Boundary terms in a cluster bound for the Hubbard model of poly(vinylene sulfide)

An infinite chain of C2H2S units is modelled by one π orbital on each of the sites A, B (carbon); C (sulfur). Each cell's bonds, with the far end's cell offset in brackets, are of two types:
  α: A–B, with t = 2.6
  β: B–C, C–A(1), with t = 1.7
Each site has two bonds.

  H = −Σ_bonds t T_ij + Σ_sites (U/2) q_i²,

with T_ij = Σ_σ (c†_iσ c_jσ + h.c.) and q_i = n_i − Z_i. Here U = 6; Z = 1 on A and B; Z = 2 on C. Energies are in eV. There are n = 4/3 electrons per site, or 4 per cell, and e is the ground-state energy per site.

Take the cluster A0 B0 C0 A1 B1 C1, with sites numbered 1 to 6 in that order. Sites are named by position, so B1 is site B of cell 1. Which equalities between the means of equivalent operators raise its lower bound on e most, starting from equal weights?

Bounds are rounded outwards (lower ones down, upper ones up). Gaps and percentages come from the printed numbers.

Averaging a ground state over the lattice's symmetries keeps its energy and gives equivalent terms equal means. The equivalent sites are A ~ B. So if a cluster operator h has the same total coefficient, for each type of term, as one cell of H − μ Σ q_i, then 3e = ⟨h⟩, which is at least the lowest level λ of h over all sectors of particle number and Sᶻ. Each bound has its own best μ, and a cluster's means refer to a mixture of the lowest states of h with the right density. The cluster has the bonds α 12 45, β 23 34 56. Equal weights give
  h = −1.3(T_12 + T_45) − (17/15)(T_23 + T_34 + T_56) + 1.5(q_1² + q_2² + q_3² + q_4² + q_5² + q_6²) − μ[0.5(q_1 + q_2 + q_3 + q_4 + q_5 + q_6)],
and e ≥ −1.3537 at μ ≈ 0.00. The largest sector has 400 states. Some of the means that should agree are (uncertified)
  q_1² 0.274, q_2² 0.295, q_4² 0.302, q_5² 0.302;
  q_3² 0.178, q_6² 0.088;
  T_12 1.665, T_45 1.616;
  T_23 0.615, T_34 0.547, T_56 0.563;
  q_1 0.080, q_2 0.018, q_4 0.084, q_5 0.075;
  q_3 −0.171, q_6 −0.087.

Upper bounds come from trial states. Uncorrelated sites, filled at random so as to minimize just the on-site terms, have energy 0. A Hartree–Fock state (local spins up to 0.19, hardly any net spin) gives e ≤ −1.0477. A matrix-product state of bond dimension 16 gives e ≤ −1.2718. A gap is the distance from a lower bound to −1.2718, relative to the energy 1.2718 gained over the uncorrelated sites.

If operators F and G are equivalent in the lattice, a multiple of F − G may be added to h, and the best one forces ⟨F⟩ = ⟨G⟩. We write S_i for the spin at i, X_ij = Σ_σ (c†_iσ c_jσ + h.c.)(n_i,−σ − ½), Y_ij = Σ_σ (c†_iσ c_jσ + h.c.)(n_i,−σ − n_j,−σ)², S_ij = ½ c†_i σ c_j + h.c. (σ being the Pauli matrices) and R_kij = c†_k↑ c†_k↓ (c_i↓ c_j↑ + c_j↓ c_i↑) + h.c. For the five types of operator whose means disagree most, among simple ones on up to three orbitals, imposing just the most violated relation gives
  q_3² T_45 − q_6² T_45, with mean 0.151: e ≥ −1.3351;
  q_6 T_45 − q_3 T_45, with mean 0.145: e ≥ −1.3356;
  X_12 − X_21, with mean 0.137: e ≥ −1.3510;
  q_4 T_12 − q_2 T_45, with mean 0.113: e ≥ −1.3510;
  Y_12 − Y_45, with mean 0.101: e ≥ −1.3517.
Each step below makes such trials and keeps the best, reoptimizing all coefficients. An arrow is a translation, and ~ another symmetry.
step | F | G | their sites | ⟨F⟩, ⟨G⟩ before | both after | lower bound | its rise as a share of the starting gap
1 | q_3² T_45 | q_6² T_45 | C0 A1 B1 ~ C1 A1 B1 | 0.230, 0.079 | 0.128 | −1.3351 | 23%
2 | T_35 | T_46 | C0 B1 ~ A1 C1 | −0.379, −0.624 | −0.496 | −1.3173 | 22%
3 | Y_12 | Y_45 | A0 B0 → A1 B1 | 1.628, 1.408 | 1.513 | −1.3086 | 11%
4 | q_5² T_12 | q_1² T_45 | B1 A0 B0 ~ A0 A1 B1 | 0.502, 0.383 | 0.461 | −1.2988 | 12%
5 | q_1 T_45 | q_5 T_12 | A0 A1 B1 ~ B1 A0 B0 | 0.181, 0.050 | 0.097 | −1.2943 | 5.5%
6 | q_5² T_14 | q_1² T_25 | B1 A0 A1 ~ A0 B0 B1 | 0.022, −0.032 | −0.006 | −1.2933 | 1.2%
7 | q_6 | q_3 | C1 → C0 | −0.098, −0.127 | −0.116 | −1.2887 | 5.6%
8 | S_4·S_56 | S_1·S_23 | A1 B1 C1 → A0 B0 C0 | 0.232, 0.207 | 0.220 | −1.2877 | 1.2%
9 | R_415 | R_215 | A1 A0 B1 ~ B0 A0 B1 | 0.012, −0.014 | −0.001 | −1.2871 | 0.7%

At step 4 the largest mismatch, 0.143 between q_4 T_12 and q_2 T_45, would have gained 0.0044, against 0.0098 for the one kept. Steps 1, 2, 3, 4, 5, 6, 8 and 9 bring in operators that h did not contain. Rounded to three decimals, the final certificate, at μ = 1.927, adds to h
  0.046(q_3² T_45 − q_6² T_45) + 0.469(T_35 − T_46) + 0.27(Y_12 − Y_45) + 0.615(q_5² T_12 − q_1² T_45) + 0.172(q_1 T_45 − q_5 T_12) + 0.112(q_5² T_14 − q_1² T_25) + 2.036(q_6 − q_3) + 0.289(S_4·S_56 − S_1·S_23) + 0.129(R_415 − R_215).
With 0, 1, 2, … electrons the lowest levels are about 25.71, 17.74, 11.86, 6.73, 2.05, −0.56, −2.45, −3.858, −3.861, −3.74, −2.41, −0.43, 2.15. The proved minimum gives e ≥ −3.8612/3 ≥ −1.2871.

Optimizing the weights of H's terms imposes 11 relations and gives −1.2844. Whole families, with P_ij = c†_i↑ c†_i↓ c_j↓ c_j↑ + h.c., add to that:
family | more relations | lower bound | share of that gap closed
+ X_ij | 16 | −1.2842 | 1.6%
+ S_k·S_ij | 20 | −1.2842 | 1.6%
+ R_kij | 20 | −1.2842 | 1.6%
+ q_k² S_i·S_j | 20 | −1.2843 | 0.8%
+ q_k T_ij | 20 | −1.2843 | 0.8%
+ q_i q_j² | 16 | −1.2843 | 0.8%
+ q_k S_i·S_j | 20 | −1.2843 | 0.8%
+ q_k² T_ij | 20 | −1.2843 | 0.8%
+ the families on up to two orbitals together | 65 | −1.2842 | 1.6%
The single families' largest mismatches at the optimized weights are X_41 −0.028 against X_25 −0.031; S_4·S_56 0.214 against S_5·S_34 0.211; R_645 −0.030 against R_345 −0.040; q_6² S_4·S_5 −0.027 against q_3² S_1·S_2 −0.029; q_5 T_46 −0.202 against q_2 T_13 −0.206; q_2 q_1² 0.003 against q_1 q_2² 0.002; q_3 S_1·S_2 0.028 against q_6 S_4·S_5 0.027; q_2² T_15 0.083 against q_4² T_15 0.081.
The families T_ij, S_i·S_j, P_ij, Y_ij, q_i² q_j², q_i q_j and q_k q_i q_j, with 39 relations in all, gain next to nothing alone and have no row. The last row took 1 s from a warm start, and the nine chosen relations reach 96% of its gain over their starting point.

The gap 0.0124 of the best bound splits among the terms of H by the difference of their uncertified means:
term | coefficient per site | mean in the bound | in the best trial state | part of the gap
q_i² on A and B | 2 | 0.2892 | 0.2836 | −0.0112
q_i² on C | 1 | 0.1180 | 0.1066 | −0.0114
T_ij on α bonds | −13/15 | 1.6498 | 1.6584 | −0.0075
T_ij on β bonds | −17/15 | 0.4861 | 0.4487 | 0.0424
These approximate parts add up to 0.0123.

Result: −1.2842 ≤ e ≤ −1.2718 eV, a gap of 0.97%. The lower bound comes from adding the family X_ij, by a separate certificate that is not shown. The best mean-field energy found, −1.0477, is too high by 0.2241 to 0.2365.